Gap of an XYZ ferromagnet at its factorizing field on the honeycomb lattice

Spins ½ sit on the honeycomb lattice (each site has 3 neighbours). H sums a term h over the bonds: P + (1/2)Q, where P projects on |↑↑⟩ − 2|↓↓⟩ and Q on the singlet. Bound the least nonzero level Δ in the limit of large tori.

All bounds are rounded outwards (lower ones down, upper ones up). The percentage width comes from the printed bounds.

In Pauli matrices, h = 3/8 − (13/40)XX′ + (3/40)YY′ + (1/8)ZZ′ − (3/20)(Z + Z′). The two uniform products of |↑⟩ ± (√2/2)|↓⟩ have zero energy, and overlap by 1/3 per site.

Upper bounds. Call one ground state's spin 0 and the orthogonal spin 1. Then h gives 01 the energy 13/20 and 11 the energy 1/5, with amplitude 3/20 for 01 ↔ 10 and −√2/5 for 01 ↔ 11. Waves of a few flips become orthogonal to both ground states on large tori. One flip spread evenly over all sites costs 3 × 4/5 = 12/5. The normalized uniform waves of one flip and two on bonds have the matrix [[12/5,−2√3/5], [−2√3/5,14/5]], whose lowest level gives Δ ≤ 1.88. The best one-flip Bloch wave found gives Δ ≤ 1.51. Allowing up to 5 moves away from one flip gains nothing in the first 3 digits.

Lower bounds come from H² ≥ γH. In H², products of disjoint bonds are ≥ 0, and adjacent ones obey {h,h′} ≥ −c(h + h′), with c set by the worse parity sector of three spins:
on ↓↑↑, ↑↓↑, ↑↑↓, ↓↓↓: h + h′ = [[9,−5,0,−8], [−5,10,−5,0], [0,−5,9,−8], [−8,0,−8,32]]/20, {h,h′} = [[40,−45,89,−168], [−45,50,−45,80], [89,−45,40,−168], [−168,80,−168,512]]/400, c = 49/180
Also (1/2)h ≤ h² ≤ h. So each bond is left with γ = 1/2 − 4 × 49/180 ≈ −0.59, which proves nothing.

Knabe's argument squares the star of bonds at each site, which counts each adjacent pair once and each h² twice. The star of 3 has gap ≥ 0.505 (a root of 50x³ − 250x² + 357x − 123). Then each bond is left with γ = 0.505 + 0.505 − 1, and Δ ≥ 0.01.
The hexagons of bonds have gap ≥ 0.693. Square each instead, correct the count of h², and pay c for the adjacent pairs left over. Then each bond is left with γ = 2 × 0.693 − 1, and Δ ≥ 0.386.

A semidefinite program instead splits H² − γH, sharing out its nearby products and each P and Q among clusters so that every cluster's operator is ≥ 0:
clusters added | shapes so far | unknown weights | Δ ≥ | seconds
three connected sites | 1 | 2 | fails (≈ −0.37) | 0.01
a site with its neighbours and all their mutual bonds | 2 | 5 | 0.294 | 0.02
loops of 6 sites | 3 | 10 | 0.783 | 0.05
all connected sets of 4 | 5 | 22 | 0.783 | 0.06
all connected sets of 5 | 9 | 66 | 0.805 | 0.1
Without the products of disjoint bonds, the last row would give 0.297.

So 0.805 ≤ Δ ≤ 1.51, a width of 47% of the upper bound.